Three qubits on a chain with Heisenberg exchange, and two modes with anisotropic and transverse coupling

With Pauli matrices X, Y, Z and untruncated oscillators a and b, in units of a's quantum,
H = 1.5(Z₁ + Z₂ + Z₃) + X₁X₂ + Y₁Y₂ + Z₁Z₂ + X₂X₃ + Y₂Y₃ + Z₂Z₃ + a†a + 0.5b†b + [(0.4(X₁ + X₂ + X₃) − 0.2i(Y₁ + Y₂ + Y₃))a† + h.c.] + (0.3(X₁ + X₃) − 0.6X₂)(b + b†).
Bound the ground energy E from below, by sums of squares and by constraints on the ground state's moments.

Bounds are rounded outwards (lower ones down, upper ones up). Gaps and percentages come from the printed numbers, unless stated otherwise.

H is real and commutes with Z₁Z₂Z₃(−1)^(a†a + b†b) and the relabelling (3 → 1, 1 → 3). A Ritz state with up to 22 quanta gives E ≤ −6.49326, which is S ≈ 0.993 below the uncoupled level at −5.500. Dropping the squares A†A with A = 0.4(X₁ + X₂ + X₃) − 0.2i(Y₁ + Y₂ + Y₃) + a and 0.5A†A with A = 0.6(X₁ + X₃) − 1.2X₂ + b leaves −1.68 + 1.34(Z₁ + Z₂ + Z₃) + 1.4(X₁X₂ + X₂X₃) + 0.92(Y₁Y₂ + Y₂Y₃) + Z₁Z₂ + Z₂Z₃ − 0.68X₁X₃ − 0.08Y₁Y₃, so E ≥ −7.8051, a gap of 1.3 S.

Any other squares A†A may be dropped too, if what remains acts on the qubits alone. Letting A combine a, a†, b, b† and qubit operators of the same symmetry gives −6.6524, closing 88% of that gap. Further terms in A, the best pair first, with the runners-up in brackets:
Z₁Z₂Z₃b and Z₁Z₂Z₃b†: −6.5564, 95% closed (in their place, the pair with X₁X₃b would reach about −6.5588 and that with Y₁Z₂Y₃b −6.5652).
X₁X₃b and X₁X₃b†: −6.5461, 96% closed (in their place, the pair with Y₁Z₂Y₃b would reach about −6.5461 and that with Z₂b −6.5532).

Pruned and rounded, such a certificate is H = R + Σ Qᵢⱼvᵢ†vⱼ, with Q positive semidefinite and given by its lower triangle:
v = (X₁ + X₃, i(Y₁ + Y₃), X₂, iY₂, i(Z₁Y₂ + Y₂Z₃), iZ₁Y₂Z₃, a, b, b†),
Q = [0.342; −0.138, 0.062; −0.2, 0.041, 0.896; 0.035, −0.002, −0.321, 0.124; 0.154, −0.056, −0.323, 0.111, 0.149; −0.06, 0.022, 0.127, −0.043, −0.058, 0.024; 0.4, −0.2, 0.4, −0.2, 0, 0, 1; 0.202, −0.048, −0.363, 0.096, 0.128, −0.05, 0, 0.332; 0.098, −0.048, −0.237, 0.096, 0.128, −0.05, 0, 0, 0.168].
Expanding reproduces H's terms with oscillators, for example:
X₁a: 0.4
iY₁a: 0.2
X₂a: 0.4
iY₂a: 0.2
X₁b: 0.202 + 0.098 = 0.3
X₂b: −0.363 − 0.237 = −0.6
a†a: 1
b†b: 0.332 + 0.168 = 0.5
iY₁b: 0.048 − 0.048 = 0
iY₂b: −0.096 + 0.096 = 0
What remains is R = −2.318 + 1.118(Z₁ + Z₃) + 0.858Z₂ + 1.4(X₁X₂ + X₂X₃) + 0.696(Y₁Y₂ + Y₂Y₃) + 0.354(Z₁Z₂ + Z₂Z₃) − 0.684X₁X₃ − 0.124Y₁Y₃ − 0.212Z₁Z₃ + 0.232(Y₁Y₂Z₃ + Z₁Y₂Y₃) + 0.254Z₁Z₂Z₃, whose lowest eigenvalue gives E ≥ −6.704. This short version closes 84% of the first gap.

Allowing every A that is linear in the oscillators is the same as minimizing ⟨H⟩ over moments of degree 2 with all ⟨A†A⟩ ≥ 0, and gives −6.5429. An eigenstate also has ⟨[H, O]⟩ = 0, which that optimum violates. Of the most violated cases, these four gain most, with shares from unrounded bounds:
[H, Z₁X₂b] = 0.6Z₁ − 0.3iY₁X₂ − 0.3Z₁X₂X₃ − 2i(Y₁b − Y₂b) − 0.5Z₁X₂b + 3iZ₁Y₂b + 2i(Z₁Y₂Z₃b − Z₁Z₂Y₃b) − 0.4(X₁X₂ab − X₁X₂a†b − Z₁Z₂ab + Z₁Z₂a†b) − 0.8i(Y₁X₂ab + Y₁X₂a†b) − 0.6i(Y₁X₂b² + Y₁X₂b†b) has the mean 0.27. Imposed alone, it closes 39% of what is left.
[H, X₁Z₃b] = −0.3Z₃ − 0.3iX₁Y₃ + 0.6X₁X₂Z₃ − 0.5X₁Z₃b + 3iY₁Z₃b − 2i(X₁X₂Y₃b − X₁Y₂X₃b − Y₁Z₂Z₃b + Z₁Y₂Z₃b) − 0.4(X₁X₃ab − X₁X₃a†b − Z₁Z₃ab + Z₁Z₃a†b) − 0.8i(X₁Y₃ab + X₁Y₃a†b) − 0.6i(X₁Y₃b² + X₁Y₃b†b) has the mean −0.20. Imposed alone, it closes 29% of what is left.
[H, X₁Y₂Y₃b] = −0.3Y₂Y₃ + 0.3iX₁Y₂Z₃ − 0.6iX₁Z₂Y₃ − 2i(Z₁Y₃b − Z₂Y₃b) − 3i(X₁X₂Y₃b + X₁Y₂X₃b − Y₁Y₂Y₃b) − 0.5X₁Y₂Y₃b + 0.8i(X₁Y₂Z₃ab + X₁Y₂Z₃a†b + X₁Z₂Y₃ab + X₁Z₂Y₃a†b) + 0.4(Z₁Y₂Y₃ab − Z₁Y₂Y₃a†b) + 0.6i(X₁Y₂Z₃b² + X₁Y₂Z₃b†b) − 1.2i(X₁Z₂Y₃b² + X₁Z₂Y₃b†b) has the mean −0.28. Imposed alone, it closes 22% of what is left.
[H, X₂b] = 0.6 − 0.3(X₁X₂ + X₂X₃) − 0.5X₂b + 3iY₂b − 2i(Y₁Z₂b − Z₁Y₂b − Y₂Z₃b + Z₂Y₃b) + 0.4(Z₂ab − Z₂a†b) has the mean −0.084. Imposed alone, it closes 19% of what is left.
A ground state has ⟨O†[H, O]⟩ ≥ 0 as well, since O cannot lower its energy. The cases that limit the fourth moments are
O = a²: ⟨0.8(X₁a†²a + X₂a†²a + X₃a†²a) − 0.4i(Y₁a†²a + Y₂a†²a + Y₃a†²a) + 2a†²a²⟩ ≤ 0.
O = ab: ⟨0.3(X₁a†b†a + X₃a†b†a) − 0.6X₂a†b†a + 0.4(X₁a†b†b + X₂a†b†b + X₃a†b†b) − 0.2i(Y₁a†b†b + Y₂a†b†b + Y₃a†b†b) + 1.5a†b†ab⟩ ≤ 0.
O = b²: ⟨0.6(X₁b†²b + X₃b†²b) − 1.2X₂b†²b + b†²b²⟩ ≤ 0.

In the table O runs over the products whose commutator fits the degree, and ⟨Oᵢ†[H, Oⱼ]⟩ is a positive matrix. A row keeps the bound from a subset of its constraints if that came out higher.
constraints | moments | lower bound | gap/S | time
degree 2: squares | 161 | −6.5429 | 0.050 | 90 ms
and [H, O] | 161 | −6.4987 | 0.0055 | 0.1 s
and O†[H, O] | 161 | −6.4987* | 0.0055 | 0.3 s
degree 4: squares alone | 723 | −6.5429 | 0.050 | 3 s
and O†[H, O] for O = a², ab, b² | 723 | −6.5062 | 0.013 | 3 s
and [H, O] | 723 | −6.4956 | 0.0024 | 3 s
and O†[H, O] | 723 | −6.4956* | 0.0024 | 30 s
*Proved, but the solver was too inaccurate to tell whether these constraints give more.
Squares of degree 4 alone gain nothing, as their quartic terms cannot cancel. The solver's residuals are bounded with the ground state's ‖aᵏψ‖ ≤ 1.8ᵏ and ‖bᵏψ‖ ≤ 2.4ᵏ, which follow from taking those powers for O.

With ⟨H⟩ held below the Ritz bound, the sixth row encloses these moments of the equal mixture of ground states:
moment | first row's optimum (uncertified) | proved
⟨Z₁⟩ | −0.450 | [−0.444, −0.437]
⟨Z₂⟩ | −0.021 | [−0.032, −0.023]
⟨X₁X₂⟩ | −0.831 | [−0.835, −0.829]
⟨Y₁Y₂⟩ | −0.354 | [−0.350, −0.341]
⟨Z₁Z₂⟩ | −0.294 | [−0.291, −0.282]
⟨X₁a⟩ | −0.249 | [−0.258, −0.251]
⟨iY₁a⟩ | 0.005 | [0.0046, 0.0056]
⟨X₂a⟩ | 0.263 | [0.263, 0.271]
⟨iY₂a⟩ | −0.004 | [−0.0064, −0.0059]